Flux 0 or π in the t–J model on the diamond chain

Spin-½ electrons move on an infinite one-dimensional lattice with sites A, B and C in each cell, and the operators c are projected so that no site is doubly occupied. Each cell's bonds, with the far end's cell offset in brackets, are A–B, A–C, B–A(1), C–A(1). Coordination numbers are 4 for A, and 2 for B and C.

  H = Σ_bonds [−t T_ij + J(S_i·S_j − (1/4) n_i n_j)],

with T_ij = Σ_σ (c†_iσ c_jσ + h.c.), n_i = n_i↑ + n_i↓ and S_i the spin at i. Here t = 1 and J = 0.2. In a second model t has the opposite sign on C–A(1), in every cell. Which has the lower ground-state energy per site e, at n = 1/6, 1/3, 1/2, 2/3 and 5/6 electrons per site?

Bounds are rounded outwards (lower ones down, upper ones up). Gaps come from the printed numbers.

Only the product of signs around a ring matters. The mean diagonal element of the k-th power of the matrix −t_ij sums closed walks of k steps. For k = 2 to 6 it is 8/3, 0, 16, 0 and 320/3 in the first model, and 8/3, 0, 32/3, 0 and 128/3 in the second, so rings of four sites tell them apart.

Lower bounds come from Anderson's argument. In a symmetry-averaged state equivalent terms have equal means, so one cell of H − μ Σ n_i has the same mean as any cluster operator h with the same total coefficient for each type of term. That mean is at least the lowest level of h over all particle numbers. The equivalent sites are B ~ C. In the second model the symmetries may change signs of c, so within a type a hopping on a reversed bond counts with a minus sign. The coefficients are optimized on the sites A0 B0 C0 A1 B1, and then on A0 B0 C0 A1 B1 C1 A2 B2 C2, in 2 s a point. Sites are named by position, so B1 is site B of cell 1. Upper bounds are from matrix-product states of bond dimension up to 56. The gap between the two is given relative to the energy that the upper bound gains over uncorrelated sites, filled at random.

For the first model at n = 1/2, with sites numbered from 1 as listed, the coefficients on five sites, at μ = 0.1, round to
  h = −0.98(T_12 + T_13)/2 − 2.35(T_24 + T_34)/2 − 0.67 T_45 + 0.17(S_1·S_2 + S_1·S_3)/2 − 0.39(S_2·S_4 + S_3·S_4)/2 + 1.02 S_4·S_5 − 0.55(n_1 n_2 + n_1 n_3)/2 − 0.75(n_2 n_4 + n_3 n_4)/2 + 1.1 n_4 n_5 + 0.14 n_1 − 0.24 n_4 + 0.19(n_2 + n_3)/2 − 0.39 n_5.
With 0, 1, 2, … electrons the lowest levels are about 0.00, −2.00, −2.716, −2.717, −2.52, −1.37. The proved minimum gives e ≥ [−2.7167 + 0.1 × 1.5]/3 ≥ −0.8556. A separate certificate, not shown, has less rounded coefficients, and its own minimum over all particle numbers gives −0.8554.

For the second, the coefficients on five sites, at μ = −0.26, round to
  h = −0.34 T_12 − 0.35 T_13 − 1.11 T_24 + 1.11 T_34 − 1.09 T_45 + 0.53 S_1·S_2 + 0.53 S_1·S_3 + 0.17 S_2·S_4 + 0.17 S_3·S_4 − 0.6 S_4·S_5 − 0.38 n_1 n_2 − 0.38 n_1 n_3 + 0.25 n_2 n_4 + 0.25 n_3 n_4 + 0.06 n_4 n_5 + 0.59 n_1 − 0.33 n_4 + 0.3 n_2 + 0.3 n_3 − 0.08 n_5.
The levels are about 0.00, −2.011, −2.011, −2.007, −1.999, −0.23. The proved minimum gives e ≥ [−2.0114 − 0.26 × 1.5]/3 ≥ −0.8005. A separate certificate with less rounded coefficients gives −0.7994.

The table's other lower bounds, including all those on 9 sites, come from separate certificates that are not shown. Unless stated otherwise, what follows uses the better lower bound in each row.
n | model | lower bound, 5 sites | lower bound, 9 sites | upper bound | uncorrelated sites | gap
1/6 | first | −0.4715 | −0.4445 | −0.4311 | −0.0019 | 3.1%
1/6 | second | −0.3334 | −0.3334 | −0.3333 | −0.0019 | 0.030%
1/3 | first | −0.7729 | −0.7147 | −0.6896 | −0.0074 | 3.7%
1/3 | second | −0.6667 | −0.6667 | −0.6666 | −0.0074 | 0.015%
1/2 | first | −0.8554 | −0.7763 | −0.7524 | −0.0167 | 3.2%
1/2 | second | −0.7994 | −0.7355 | −0.7246 | −0.0167 | 1.5%
2/3 | first | −0.7687 | −0.7261 | −0.7154 | −0.0296 | 1.6%
2/3 | second | −0.7877 | −0.7323 | −0.7244 | −0.0296 | 1.1%
5/6 | first | −0.5186 | −0.4904 | −0.4763 | −0.0463 | 3.3%
5/6 | second | −0.5540 | −0.5130 | −0.4997 | −0.0463 | 2.9%

The second energy minus the first lies, at
  n = 1/6: between −0.3334 + 0.4311 = 0.0977 and −0.3333 + 0.4445 = 0.1112, so the first model is lower.
  n = 1/3: between −0.6667 + 0.6896 = 0.0229 and −0.6666 + 0.7147 = 0.0481, so the first model is lower.
  n = 1/2: between −0.7355 + 0.7524 = 0.0169 and −0.7246 + 0.7763 = 0.0517, so the first model is lower.
  n = 2/3: between −0.7323 + 0.7154 = −0.0169 and −0.7244 + 0.7261 = 0.0017, so these bounds do not decide. The trial energies differ by −0.009.
  n = 5/6: between −0.5130 + 0.4763 = −0.0367 and −0.4997 + 0.4904 = −0.0093, so the second model is lower.
The 5-site bounds already decide n = 1/6 and 1/3. By continuity the two energies cross between n = 1/2 and 5/6.